Covering a molecule with small reduced density matrices: 10 electrons in 8 orbitals of glyoxylic acid with its C2–C3 bond stretched to 2.00 Å

Glyoxylic acid (C₂H₂O₃, SMILES O=CC(=O)O, with its heavy atoms numbered from the left), with its C2–C3 bond stretched from 1.53 to 2.00 Å. It lies in the xy plane. Bond lengths in Å: O1–C2 1.19; C3–O4 1.20. We keep 10 electrons in 8 atom-centred combinations of RHF/6-31G orbitals, and freeze the other 28. They are 1 = sp(O4), 2 = pz(O1), 3 = pz(C2), 4 = pz(C3), 5 = pz(O4), 6 = p(O4), 7 = sp(C2→C3), 8 = sp(C3→C2).

H = Σ h_pq E_pq + ½ Σ (pq|rs)(E_pq E_rs − δ_qr E_ps), where E_pq = a_p†a_q + b_p†b_q, and a and b annihilate up and down electrons. Our bounds are for this finite model, defined by these rounded integrals, with h_pq = h_qp, (pq|rs) = (qp|rs) = (rs|pq) and all others zero. Repulsion integrals under 3 were replaced by their mean field. All energies are in millihartree.
h11 = −4952, h22 = −2454, h33 = −2736, h44 = −3344, h55 = −4672, h66 = −4620, h77 = −2979, h88 = −3558, h16 = −26, h17 = −16, h18 = 44, h23 = −153, h24 = 7, h25 = −3, h34 = −33, h35 = 8, h45 = −150, h67 = −9, h68 = −130, h78 = −209
(11|11) = 880, (11|22) = 126, (11|33) = 169, (11|44) = 320, (11|55) = 745, (11|66) = 718, (11|77) = 188, (11|88) = 293, (22|22) = 829, (22|33) = 370, (22|44) = 179, (22|55) = 134, (22|66) = 137, (22|77) = 364, (22|88) = 227, (33|33) = 639, (33|44) = 246, (33|55) = 181, (33|66) = 186, (33|77) = 571, (33|88) = 309, (44|44) = 627, (44|55) = 365, (44|66) = 362, (44|77) = 294, (44|88) = 578, (55|55) = 805, (55|66) = 701, (55|77) = 203, (55|88) = 328, (66|66) = 754, (66|77) = 209, (66|88) = 336, (77|77) = 676, (77|88) = 385, (88|88) = 722
(14|14) = 3, (15|15) = 117, (16|16) = 108, (23|23) = 5, (27|27) = 3, (37|37) = 51, (45|45) = 5, (46|46) = 3, (48|48) = 69, (56|56) = 39, (68|68) = 5, (78|78) = 10
(11|16) = −5, (11|18) = 5, (11|45) = −13, (11|67) = 5, (11|68) = 3, (22|16) = 3, (22|17) = −3, (22|23) = −17, (22|34) = −3, (22|67) = 7, (22|68) = −7, (22|78) = −26, (33|16) = 8, (33|17) = −5, (33|23) = −6, (33|34) = −5, (33|67) = 8, (33|68) = −5, (33|78) = −8, (44|18) = −4, (44|34) = −5, (44|45) = −4, (44|67) = −3, (55|17) = 3, (55|18) = −3, (55|45) = −6, (55|67) = 4, (55|68) = 8, (66|16) = 3, (66|17) = 3, (66|18) = −3, (66|45) = −5, (66|67) = 4, (66|68) = 10, (77|16) = 8, (77|17) = −6, (77|23) = −10, (77|67) = 9, (77|68) = −7, (88|16) = 7, (88|18) = −5, (88|23) = −4, (88|45) = −8, (88|68) = −5, (88|78) = 10
(14|15) = −8, (14|48) = −7, (15|48) = 7, (15|57) = 3, (15|58) = −5, (16|18) = −4, (16|67) = 4, (16|68) = −5, (27|37) = −3, (37|47) = 3, (37|48) = 10, (38|48) = 3, (45|68) = 3, (46|48) = −5, (47|48) = 3, (48|56) = 3, (48|58) = −4

We want to raise a lower bound on the energy E of the lowest singlet by treating small clusters of orbitals exactly. Which clusters should they be, and how much does it matter that they agree where they overlap? The variational 2-RDM (two-electron reduced density matrix) lower bound, or bootstrap, is a semidefinite program. Its unknowns are the one- and two-body moments (expectation values), and it minimizes ⟨H⟩ under conditions that the true state meets. The moments that it finds, the minimizer, need not be those of any state. They can be taken real, and averaged over spin rotations and the changes of orbitals' signs that leave H unchanged. We start with the sum rules ⟨N⟩ = 10, ⟨E_pq N⟩ = 10⟨E_pq⟩ and ⟨S²⟩ = 0, and with ⟨O†O⟩ ≥ 0 for every O that removes two electrons (the P condition), adds two (Q) or moves one (G). At each step we try several further conditions, and keep the cheapest that gains at least half as much as the best.

For orbital 1, say, α1 = a1†a1, β1 = b1†b1, α1′ = 1 − α1, n1 = E11, q1 = n1 − 1, S1 is its spin, and s1 projects on single occupation. A configuration lists the number of electrons in each orbital. The upper bound comes from a trial state, here the lowest singlet eigenvector, at −23459.015. Its main configurations, with their weights rounded down, are 21111211 22.4%, 21102211 14.0%, 22011211 9.6%, 21111202 7.1%, 22002211 5.7%, 21102202 5.6%. Numbers are computed in floating point unless they are called proved. Proved bounds are rounded outwards. Unproved energies and gains can be off by 1 in their last digit, as we round them so that they add up. Working uses the printed numbers, an expectation value given without working uses the unrounded moments, and a 0 may be a small number rounded.

Step 1. P, Q and G give −23466.323, which leaves a gap of 7.308. We show a few of the moments, rounded, in units of 10⁻⁴. We mostly pick ones that differ a lot from the trial state's, or that a test below depends on.
moment | meaning | trial state | minimizer
S2·S8 | spin correlation of pz(O1) and sp(C3→C2) | 203 | 337
S3·S7 | spin correlation of pz(C2) and sp(C2→C3) | 228 | 372
S4·S8 | spin correlation of pz(C3) and sp(C3→C2) | 226 | 346
S5·S8 | spin correlation of pz(O4) and sp(C3→C2) | −251 | −354
S7·S8 | spin correlation of sp(C2→C3) and sp(C3→C2) | −4326 | −4412
E43 | an electron from pz(C2) to pz(C3) | 689 | 833
E84² | a pair from pz(C3) to sp(C3→C2) | −157 | −324
Against the trial state, the minimizer changes the terms of H that move no electrons by −10.84. Among the others, it saves most on moving an electron from pz(C2) to pz(C3) (−1.25), then a pair from pz(C3) to sp(C3→C2) (−1.15), then an electron from p(O4) to sp(C3→C2) (−0.73).

Erdahl's T1 condition is ⟨O†O + OO†⟩ ≥ 0 for any sum O of products of three annihilators. The three-body terms cancel. T2 is like T1, but for products of a creator followed by two annihilators. The negative eigenvalues of the whole T1 matrix, over spin orbitals, add up to −2192 in those units, with most weight on products of the orbitals 478 (8%), 578 (7%), 378 (7%) and 237 (5%). Those of T2 add up to −11693, led by 5†78 (3%), 4†78 (3%), 8†78 (3%) and 7†78 (2%).

To find the numbered tests, we scan thousands of simple inequalities at the minimizer, and pick a few that it breaks, favouring short ones with a large estimated gain.

(1) This tests the amplitude for moving an electron from pz(C3) to pz(O4) with the T2 operators u = b5†a7a8, v = b4†a7a8 and w = b7†a4a8, writing (u,v) for ⟨u†v + vu†⟩.
(u,u) = ⟨β5′α7α8 + β5α7′α8′⟩ = ⟨β5 − β5α7 − β5α8 + α7α8⟩ = 6737 − 3115 − 4025 + 470 = 67
(v,v) = ⟨β4′α7α8 + β4α7′α8′⟩ = ⟨β4 − β4α7 − β4α8 + α7α8⟩ = 3299 − 1733 − 1638 + 470 = 398
(w,w) = ⟨α4β7′α8 + α4′β7α8′⟩ = ⟨β7 − α4β7 + α4α8 − β7α8⟩ = 4811 − 1733 + 1869 − 3412 = 1535
(u,v) = ⟨b5†b4 − b5†b4α7 − b5†b4α8⟩ = 4334 − 2140 − 2401 = −207
(u,w) = ⟨−a7†b7†b5a4⟩ = −149
(v,w) = ⟨−a7†b7†b4a4⟩ = 82
For O = 14u + 6v + w, (O,O) = 196(67) + 36(398) + 1535 + 168(−207) + 28(−149) + 12(82) = −8969, which is impossible. The trial state gives 4950.

We can ask that a few orbitals have a positive reduced density matrix, with only the electron numbers and spins that the other orbitals can complete. Its higher moments are new unknowns, shared with any other condition on those orbitals.
A condition's cost is its number of Lagrange multipliers: one for an equation or inequality, and r(r + 1)/2 for each spin block with r rows, which makes 6304 for P, Q and G. Its least eigenvalue is that of its matrix at the current minimizer, in the moments' units, with a row for each distinct product of operators. Its gain is the rise in the bound when we add it and solve again. A density matrix has a row for each allowed state. Higher moments are chosen to make the least eigenvalue as large as possible, even where kept conditions share them.
We rank the small sets of orbitals by an estimate of their gain, and try the leading ones and a few others. Once we have kept two sets of four orbitals, we rank only sets of three, and try a set of four only if a test points to it or it was a runner-up in the last step.
condition | cost | least eigenvalue | gain
density matrix of {3,4,7} | 105 | 27 | 0.000
density matrix of {3,7,8} | 105 | −1.9 | 0.258
density matrix of {4,7,8} | 105 | −2.8 | 0.611
density matrix of {5,7,8} | 105 | −1.5 | 0.422
density matrix of {2,4,7,8} | 902 | −1.2 | 1.876
density matrix of {3,4,7,8} | 902 | −1.3 | 2.355
density matrix of {4,5,7,8} | 902 | −1.7 | 1.573
We keep the density matrix of {3,4,7,8}, and the gap falls to 4.953.

T2′ extends T2 by letting each of its two squares add its own single annihilators, on any of the same orbitals, to O. Braces limit O to some orbitals. Doublet or quartet limits O to that spin. An independent density matrix keeps its higher moments to itself, which matters only if it has two or more orbitals in common with another. Three-positivity is ⟨O†O⟩ ≥ 0 for every O with terms of degree one and three, with the three-body moments as new unknowns.
How much of that density matrix was needed? Each of these follows from it, and is tried in its place.
condition | cost | least eigenvalue | gain | part of its gain
T1 on {3,4,7,8} | 220 | −12 | 0.026 | 1%
quartet T2 on {3,4,7,8} | 300 | −33 | 0.550 | 23%
density matrices of {3,4,7}, {3,4,8}, {3,7,8} and {4,7,8} | 420 | −2.8 | 0.647 | 27%
independent density matrices of {3,4,7}, {3,4,8}, {3,7,8} and {4,7,8} | 420 | – | 0.635 | 27%
T2′ on {3,4,7,8} | 2928 | −80 | 1.643 | 70%
T1 on {3,4,7,8} plus T2′ on {3,4,7,8} | 3148 | – | 1.643 | 70%
three-positivity on {3,4,7,8} | 5732 | −71 | 1.920 | 82%

Step 2.
moment | meaning | trial state | minimizer
q3q4 | excess electrons in pz(C2) times excess electrons in pz(C3) | 710 | 662
S2·S5 | spin correlation of pz(O1) and pz(O4) | −66 | −160
S3·S4 | spin correlation of pz(C2) and pz(C3) | −55 | −180
S3·S5 | spin correlation of pz(C2) and pz(O4) | 42 | 134
E43 | an electron from pz(C2) to pz(C3) | 689 | 851

(2) X = α2 + α3 + α4 + α5 − 2 takes integer values, so X(X − 1) ≥ 0.
⟨½X(X − 1)⟩ = ⟨3 − 2 α2 − 2 α3 − 2 α4 − 2 α5 + α2α3 + α2α4 + α2α5 + α3α4 + α3α5 + α4α5⟩ = 30000 − 2(6121) − 2(3914) − 2(3314) − 2(6735) + 53 + 2072 + 4052 + 1220 + 2692 + 66 = −13, which is impossible. The trial state gives 13.5.

(3) X = q2 + q3 + q4 + q5, the electrons in pz(O1), pz(C2), pz(C3) and pz(O4) less 4, takes integer values, so X² ≥ X.
⟨X⟩ = ⟨q2 + q3 + q4 + q5⟩ = 2241 + (−2173) + (−3371) + 3470 = 167
⟨X²⟩ = ⟨4 − s2 − s3 − s4 − s5 + 2 q2q3 + 2 q2q4 + 2 q2q5 + 2 q3q4 + 2 q3q5 + 2 q4q5⟩ = 40000 − 6626 − 6595 − 5685 − 5653 + 2(−3336) + 2(−724) + 2(708) + 2(662) + 2(−710) + 2(−4262) = 117
⟨½X(X − 1)⟩ = ½(117) − ½(167) = −25, which is impossible. The trial state gives 12.3.

condition | cost | least eigenvalue | gain if independent | gain
density matrix of {1,2,3} | 105 | 0.01 | – | 0.000
density matrix of {2,3,4} | 105 | −1.1 | 0.253 | 0.281
density matrix of {2,3,7} | 105 | −2.6 | 0.396 | 0.450
density matrix of {6,7,8} | 105 | −1.3 | 0.078 | 0.111
density matrix of {2,3,4,5} | 902 | −0.96 | 0.862 | 0.887
density matrix of {2,3,4,7} | 902 | −1.2 | 1.519 | 1.694
density matrix of {2,3,5,7} | 902 | −1.0 | 1.054 | 1.094
density matrix of {2,4,7,8} | 902 | −0.26 | 0.012 | 0.034
density matrix of {4,5,7,8} | 902 | −1.1 | 0.588 | 0.888
We keep the density matrix of {2,3,4,7}, and the gap falls to 3.259.

Step 3.
moment | meaning | trial state | minimizer
S3·S4 | spin correlation of pz(C2) and pz(C3) | −55 | −117
S5·S7 | spin correlation of pz(O4) and sp(C2→C3) | 225 | 312
S5·S8 | spin correlation of pz(O4) and sp(C3→C2) | −251 | −337
E43 | an electron from pz(C2) to pz(C3) | 689 | 786
E86 | an electron from p(O4) to sp(C3→C2) | 2671 | 2703

The negative eigenvalues of T1 add up to −1468, led by 578 (10%), 478 (9%), 457 (6%) and 378 (5%). Those of T2 add up to −6809, led by 4†78 (2%), 7†78 (2%), 8†78 (2%) and 8†45 (2%).

condition | cost | least eigenvalue | gain if independent | gain
density matrix of {1,2,5} | 105 | 0 | – | 0.000
density matrix of {1,6,7} | 105 | −0.06 | – | 0.002
density matrix of {4,5,7} | 105 | −1.4 | 0.086 | 0.096
density matrix of {6,7,8} | 105 | −1.6 | 0.141 | 0.175
density matrix of {2,3,5,7} | 902 | −0.12 | 0.033 | 0.050
The last addition has raised the gain of the density matrix of {6,7,8} from 0.111 to 0.175. We keep the density matrix of {6,7,8}, and the gap falls to 3.084.

In one more step we solve with 4 conditions, but the one that we would keep narrows the gap by only 2%. We stop without it.

These three additions cost 1909. Leaving out each addition in turn would lose 2.138, 1.758 and 0.175. For comparison, P, Q and G would leave 1.979 with all of T1 at a cost of 15792, or 0.180 with all of T2′ at a cost of 164856.

For the conditions that we kept, the Lagrange multipliers write H as a constant plus terms with nonnegative expectation values (a sum-of-squares certificate, too long to print). Rounding them and the trial state, checking in exact arithmetic and rounding the result outwards proves −23462.100 ≤ E ≤ −23459.014.
Evaluating the certificate in the trial state shows where the remaining gap is, rounded so as to add up: 0.169 in P, 0.580 in Q, 1.736 in G, 0.368 in the density matrix of {3,4,7,8}, 0.124 in the density matrix of {2,3,4,7} and 0.107 in the density matrix of {6,7,8}.